A sum of squares for three coupled anharmonic coordinates

(a) A particle in three dimensions has H = −∇² + V with V = x⁴/2 + x²z²/2 + y⁴/2 + y²z² − x²y + 9z² (ħ²/2m = 1). E₀ is its lowest energy. Enclose E₀ between a sum of squares and a Gaussian.
(b) As in (a), with V = x⁴/2 + 9x²z² + y⁴/2 + y²z² − x²y + 9z².

Bounds are rounded outwards (lower ones down, upper ones up). Gaps and percentages come from the rounded numbers as printed.

(a) For any real vector field W, H = ΣAᵢ†Aᵢ + U with Aᵢ = ∂ᵢ + Wᵢ and U = V + div W − |W|². So E₀ ≥ min U.

W = (x/2, y/2, z/2) has div W = 3/2 and |W|² = x²/4 + y²/4 + z²/4, so
  U = x⁴/2 + x²z²/2 + y⁴/2 + y²z² − x²y − x²/4 − y²/4 + 35z²/4 + 3/2
    = (1/2)(x² − y²/2 − 3/4)² + (3/8)(y² − 5/6)² + (1/2)(xy − x)² + x²z²/2 + y²z² + 35z²/4 + 23/24
and E₀ ≥ 23/24 > 0.95.

W = (x/2, y/2, 3z) has div W = 4 and |W|² = x²/4 + y²/4 + 9z², so
  U = x⁴/2 + x²z²/2 + y⁴/2 + y²z² − x²y − x²/4 − y²/4 + 4
    = (1/2)(x² − y²/2 − 3/4)² + (3/8)(y² − 5/6)² + (1/2)(xy − x)² + x²z²/2 + y²z² + 83/24
and E₀ ≥ 83/24 > 3.45.

W = (2x/3, 2y/3 − 1/3, 3z) has div W = 13/3 and |W|² = 4x²/9 + 4y²/9 + 9z² − 4y/9 + 1/9, so
  U = x⁴/2 + x²z²/2 + y⁴/2 + y²z² − x²y − 4x²/9 − 4y²/9 + 4y/9 + 38/9
    = (1/2)(x² − y − 4/9)² + (1/2)(y² − 17/18)² + x²z²/2 + y²z² + 2383/648
and E₀ ≥ 2383/648 > 3.67.

W = (2x/3, y − x²/2, 3z) has div W = 14/3 and |W|² = x⁴/4 − x²y + 4x²/9 + y² + 9z², so
  U = x⁴/4 + x²z²/2 + y⁴/2 + y²z² − 4x²/9 − y² + 14/3
    = (1/4)(x² − 8/9)² + (1/2)(y² − 1)² + x²z²/2 + y²z² + 643/162
and E₀ ≥ 643/162 > 3.96.

Upper bound. Let ψ² be Gaussian with variances (α, β, δ) and mean (0, y₀, 0), so that its kinetic energy is 1/(4α) + 1/(4β) + 1/(4δ). Here ⟨V⟩ = 3α²/2 + αδ/2 + y₀⁴/2 + 3y₀²β + 3β²/2 + y₀²δ + βδ − y₀α + 9δ. With α = 1/2, β = 1/2, δ = 1/6 and y₀ = 1/6, E₀ ≤ (1/2 + 1/2 + 3/2) + (3/8 + 1/24 + 1081/2592 + 19/216 − 1/12 + 3/2) = 12541/2592 < 4.84.

So 3.96 ≤ E₀ ≤ 4.84, a gap of 18% of the zero-point energy (4.86). Numerically (uncertified) E₀ ≈ 4.730. On the same scale the lower bounds 0.95, 3.45, 3.67 and 3.96 miss it by 78%, 26%, 22% and 16%, and the upper by 2.3%.

(b) W = (x/2, y/2, z/2) has div W = 3/2 and |W|² = x²/4 + y²/4 + z²/4, so
  U = x⁴/2 + 9x²z² + y⁴/2 + y²z² − x²y − x²/4 − y²/4 + 35z²/4 + 3/2
    = (1/2)(x² − y²/2 − 3/4)² + (3/8)(y² − 5/6)² + (1/2)(xy − x)² + 9x²z² + y²z² + 35z²/4 + 23/24
and E₀ ≥ 23/24 > 0.95.

W = (x/2, y/2, 3z) has div W = 4 and |W|² = x²/4 + y²/4 + 9z², so
  U = x⁴/2 + 9x²z² + y⁴/2 + y²z² − x²y − x²/4 − y²/4 + 4
    = (1/2)(x² − y²/2 − 3/4)² + (3/8)(y² − 5/6)² + (1/2)(xy − x)² + 9x²z² + y²z² + 83/24
and E₀ ≥ 83/24 > 3.45.

W = (x/2, y/2 − 1/4, 3z) has div W = 4 and |W|² = x²/4 + y²/4 + 9z² − y/4 + 1/16, so
  U = x⁴/2 + 9x²z² + y⁴/2 + y²z² − x²y − x²/4 − y²/4 + y/4 + 63/16
    = (1/2)(x² − y − 1/4)² + (1/2)(y² − 3/4)² + 9x²z² + y²z² + 29/8
and E₀ ≥ 29/8 > 3.62.

W = (x/2, y − x²/2, 3z) has div W = 9/2 and |W|² = x⁴/4 − x²y + x²/4 + y² + 9z², so
  U = x⁴/4 + 9x²z² + y⁴/2 + y²z² − x²/4 − y² + 9/2
    = (1/4)(x² − 1/2)² + (1/2)(y² − 1)² + 9x²z² + y²z² + 63/16
and E₀ ≥ 63/16 > 3.93.

Upper bound. Here ⟨V⟩ = 3α²/2 + 9αδ + y₀⁴/2 + 3y₀²β + 3β²/2 + y₀²δ + βδ − y₀α + 9δ. With α = 3/8, β = 3/8, δ = 5/32 and y₀ = 1/8, E₀ ≤ (2/3 + 2/3 + 8/5) + (27/128 + 135/256 + 1873/8192 + 125/2048 − 3/64 + 45/32) < 5.33.

So 3.93 ≤ E₀ ≤ 5.33, a gap of 26% of the zero-point energy (5.34). Numerically (uncertified) E₀ ≈ 5.216. On the same scale the lower bounds 0.95, 3.45, 3.62 and 3.93 miss it by 80%, 33%, 30% and 24%, and the upper by 2.1%.